Ground-state bootstrap of a pair of double wells

On the whole of ℝ², with ħ = 1, H = ½(p_x² + p_y²) + V and
  V = −0.5(x² + y²) + 0.25(x⁴ + y⁴) − xy.
Bound the ground energy E₀ on both sides.

Bounds, including derived ones, are rounded outwards (lower ones down, upper ones up). Widths and growth factors come from the printed numbers, and keep two significant digits.

Expanded, V = 0.25x⁴ + 0.25y⁴ − 0.5x² − xy − 0.5y². The ground state is invariant under (x, y) → (−x, −y) and (x, y) → (y, x). The partial derivatives of V are
  V_x = x³ − x − y
  V_y = y³ − x − y
Stationarity, ⟨[H, O]⟩ = 0, gives
  O = xp_x: ⟨p_x²⟩ = ⟨x⁴⟩ − ⟨x²⟩ − ⟨xy⟩
So E₀ = ⟨ε⟩, with ε = 0.75x⁴ + 0.75y⁴ − x² − 2xy − y².

Every state has ⟨O†O⟩ ≥ 0, and the ground state also has ⟨O†[H, O]⟩ ≥ 0, as O cannot lower its energy. For O = ∂_x + W, with a polynomial W, these are ⟨P⟩ ≥ 0 and ⟨N⟩ ≥ 0, where
  P = xV_x + W² − W_x, N = ½V_xx − 2WV_x + 0.5|∇W|², and likewise in the other variables.

From below:
  O = ∂_x + 0.8x − 0.6y: P₁ = x⁴ − 0.36x² − 1.96xy + 0.36y² − 0.8
  O = ∂_y − 0.6x + 0.8y: P₂ = y⁴ + 0.36x² − 1.96xy − 0.36y² − 0.8
  ε − 0.5P₁ − 0.5P₂ = 0.25x⁴ + 0.25y⁴ − x² − 0.04xy − y² + 0.8
This equals −1.33 + Σ vᵀGv, where the positive pivots of G's Gaussian elimination show that it is a sum of squares:
  v = (y², x², 1), G = [0.25, 0, −0.511; 0, 0.25, −0.511; −0.511, −0.511, 2.13], pivots ≈ 0.25, 0.25, 0.041
  v = (y, x), G = [0.022, −0.02; −0.02, 0.022], pivots ≈ 0.022, 0.0038
Hence E₀ ≥ −1.33.

From above:
  O = ∂_x + 1.3x − 0.3y: N₃ = −2.6x⁴ + 0.6x³y + 4.1x² + 2xy − 0.6y² + 0.39
  O = ∂_y − 0.3x + 1.3y: N₄ = 0.6xy³ − 2.6y⁴ − 0.6x² + 2xy + 4.1y² + 0.39
  −ε − 0.4N₃ − 0.4N₄ = 0.29x⁴ − 0.24x³y − 0.24xy³ + 0.29y⁴ − 0.4x² + 0.4xy − 0.4y² − 0.312
This equals −0.74 + vᵀGv:
  v = (y², xy, x², 1), G = [0.29, −0.12, −0.07, −0.2; −0.12, 0.14, −0.12, 0.2; −0.07, −0.12, 0.29, −0.2; −0.2, 0.2, −0.2, 0.428], pivots ≈ 0.29, 0.090, 0.027, 0.028
Hence E₀ ≤ 0.74.

Give weight 1 to x and y and weight 2 to each momentum. Both conditions, for all O up to a total weight, and stationarity, for products of two such O, form a semidefinite program in the moments. Its least and greatest ⟨H⟩ bound E₀, and its duals are checked exactly. The width between the bounds is relative to the zero-point energy, E₀ − min V ≈ 1.90.

constraints | free moments | lower | upper | width | seconds
⟨V⟩ with position moments only | 5 | −2.0001 | none | — | 0.02
weight 2, without ⟨O†[H, O]⟩ ≥ 0 | 5 | −1.26 | none | — | 0.02
weight 2 (8 operators) | 5 | −1.26 | 0.64 | 1.0 | 0.03
weight 3 (16 operators) | 10 | −0.174 | 0.23 | 0.21 | 0.05
weight 4 (30 operators) | 16 | −0.1055 | −0.025 | 0.042 | 0.08
weight 5 (50 operators) | 25 | −0.102572 | −0.090 | 0.0066 | 0.2
weight 6 (80 operators) | 35 | −0.1024979 | −0.102480 | 9.4×10⁻⁶ | 0.6
weight 7 (120 operators) | 49 | −0.10249587 | −0.10249583 | 2.1×10⁻⁸ | 2

Trial states give E₀ ≤ 0.01 (Hartree product) and E₀ ≤ −0.10249585 (44 oscillator states a variable). The bootstrap's upper bound passes the first at weight 4.

With constraints left out at weight 6, each bound's distance from the opposite end of the best interval, [−0.10249587, −0.10249585], grows by the factor in brackets:

restriction | lower | upper
momenta appear in no product | −0.22 (×57000) | 0.34 (×28000)
no product of two momenta | −0.10260 (×51) | −0.052 (×3200)
⟨O†O⟩ only without momenta | −0.1024988 (×1.4) | −0.1013 (×75)
⟨O†[H, O]⟩ ≥ 0 only to weight 5, stationarity kept | −0.102572 (×37) | −0.090 (×790)
⟨O†O⟩ only to weight 5 | −0.1024987 (×1.4) | −0.10170 (×50)

The same constraints bound other means. The further columns are uncertified.

mean of | certified at weight 6 | a loose optimum at weight 2, without ⟨O†[H, O]⟩ ≥ 0 | Hartree product state
x² | [1.26518, 1.26523] | 2.018 | 1.43
xy | [0.97135, 0.97140] | 1.67 | 1.12
x⁴ | [2.91372, 2.91385] | 4.074 | 3.40
p_x² | [0.67718, 0.67722] | 0.39 | 0.85

The loose optimum has ⟨x⁴⟩/⟨x²⟩² = 1.00, as if |x| took a single value, while the true ratio is in [1.820, 1.821]. The covariance of x and y is in [0.97135, 0.97140], so they are correlated. O = x + y − 0.04x³ − 0.08x²y − 0.08xy² − 0.04y³ has zero mean, ⟨O[H, O]⟩ ≤ 0.4552 and ⟨O²⟩ ≥ 2.7361, so E₁ − E₀ ≤ 0.167 (diagonalization gives 0.147).